Hydrogen in a spherical cavity with a harmonic potential: hypervirial bounds

In atomic units, H = −½∇² − 1/r + 0.125r² acts in the 3D continuum region r < 2, with ψ = 0 at r = 2. Use moments of the density to locate E, the second level with ℓ = 2, and its force on the wall at r = R = 2, meaning −∂E/∂R at fixed potential. Levels are counted within that sector.

Bounds, including intermediate ones, are rounded outwards (lower ones down, upper ones up). Gaps come from the printed numbers.

With r = 2x and e = 8E, u = r × (radial function) obeys −u″ + Qu = eu, where Q = 6/x² − 4/x + 4x². Let ∫u² dx = 1 and w = u′(1)². For g(0) = 0, the commutator with g∂ + ∂g gives ⟨Dg⟩ = g(1)w, where Dg = ½g‴ + 2(e − Q)g′ − Q′g. So
  g = x: w = 2e + 4⟨1/x⟩ − 16⟨x²⟩
  g = x²: w = 4e⟨x⟩ − 12⟨1/x⟩ + 12 − 24⟨x³⟩
  g = x³: w = 6e⟨x²⟩ − 21 + 20⟨x⟩ − 32⟨x⁴⟩
  g = x⁴: w = 8e⟨x³⟩ − 24⟨x⟩ + 28⟨x²⟩ − 40⟨x⁵⟩
  g = x⁵: w = 10e⟨x⁴⟩ − 18⟨x²⟩ + 36⟨x³⟩ − 48⟨x⁶⟩
  g = x⁶: w = 12e⟨x⁵⟩ + 44⟨x⁴⟩ − 56⟨x⁷⟩
  g = x⁷: w = 14e⟨x⁶⟩ + 33⟨x⁴⟩ + 52⟨x⁵⟩ − 64⟨x⁸⟩
  g = x⁸: w = 16e⟨x⁷⟩ + 84⟨x⁵⟩ + 60⟨x⁶⟩ − 72⟨x⁹⟩
If Dg > 0 inside and g(1) ≤ 0, the two sides have opposite signs, so no level has that e. Dg is linear in e, so checking two energies excludes all between. The windows below are placed knowing the levels, from local-energy bounds.

g = x − 15x² + 110x³ − 434x⁴ + 924x⁵ − 1060x⁶ + 617x⁷ − 143x⁸ has g(1) = 0 and
  x·Dg = e(2x − 60x² + 660x³ − 3472x⁴ + 9240x⁵ − 12720x⁶ + 8638x⁷ − 2288x⁸) + 184 − 2490x + 12616x² − 28800x³ + 33624x⁴ − 29799x⁵ + 37432x⁶ − 52932x⁷ + 59360x⁸ − 39488x⁹ + 10296x¹⁰.
At e = 40 that is 184 − 2410x + 10216x² − 2400x³ − 105256x⁴ + 339801x⁵ − 471368x⁶ + 292588x⁷ − 32160x⁸ − 39488x⁹ + 10296x¹⁰, which stays above 0.84 on 0 < x < 1, coming closest near x = 0.75.
At e = 50 that is 184 − 2390x + 9616x² + 4200x³ − 139976x⁴ + 432201x⁵ − 598568x⁶ + 378968x⁷ − 55040x⁸ − 39488x⁹ + 10296x¹⁰, which stays above 0.69 on 0 < x < 1, coming closest near x = 0.45.
This excludes 40 ≤ e ≤ 50.

g = 5x − 75x² + 484x³ − 1573x⁴ + 2309x⁵ − 4781x⁷ + 6602x⁸ − 3802x⁹ + 831x¹⁰ has g(1) = 0 and
  x·Dg = e(10x − 300x² + 2904x³ − 12584x⁴ + 23090x⁵ − 66934x⁷ + 105632x⁸ − 68436x⁹ + 16620x¹⁰) + 920 − 11064x + 47432x² − 85686x³ + 84924x⁴ − 173261x⁵ + 368876x⁶ − 307824x⁷ − 49124x⁸ + 369140x⁹ − 475344x¹⁰ + 304160x¹¹ − 73128x¹².
At e = 55 that is 920 − 10514x + 30932x² + 74034x³ − 607196x⁴ + 1096689x⁵ + 368876x⁶ − 3989194x⁷ + 5760636x⁸ − 3394840x⁹ + 438756x¹⁰ + 304160x¹¹ − 73128x¹², which stays above 1.1 on 0 < x < 1, coming closest near x = 0.49.
At e = 62 that is 920 − 10444x + 28832x² + 94362x³ − 695284x⁴ + 1258319x⁵ + 368876x⁶ − 4457732x⁷ + 6500060x⁸ − 3873892x⁹ + 555096x¹⁰ + 304160x¹¹ − 73128x¹², which stays above 0.99 on 0 < x < 1, coming closest near x = 0.44.
This excludes 55 ≤ e ≤ 62.

Local-energy bounds show that the second level is the only one between e = 62 and 110, with the next Δ ≈ 67.9 higher. For each degree of g, linear programs extend chains of excluded windows inwards from those two values until the steps become small, each aimed part of the way to the known level and checked exactly. On what is left, any g with g(1) = 1 puts w between the extremes of Dg.
degree | new windows | e ≥ | e ≤ | gap/Δ | w ≥ | w ≤ | seconds
4 | 0 | 62 | 110 | 0.71 | – | – | 0.05
6 | 0 | 62 | 110 | 0.71 | – | – | 0.07
8 | 0 | 62 | 110 | 0.71 | – | – | 0.1
10 | 5 | 69 | 110 | 0.60 | – | – | 0.2
12 | 14 | 74.5 | 79.5 | 0.074 | 151.3 | 161.3 | 0.6
14 | 9 | 75.72 | 76.32 | 0.0088 | 153.7 | 155.0 | 0.6
16 | 11 | 75.984 | 76.040 | 8.2e-4 | 154.25 | 154.37 | 0.8
The best of these give 9.4980 ≤ E ≤ 9.5050, and the force w/(2R³) = w/16 lies between 9.6406 and 9.6482.

The eigenfunction has e ≈ 76.0, ⟨1/x⟩ ≈ 2.068, ⟨x⟩ ≈ 0.5710 and ⟨x²⟩ ≈ 0.3739 (uncertified), so the first relation reads w ≈ 152.0 + 8.3 − 6.0 ≈ 154.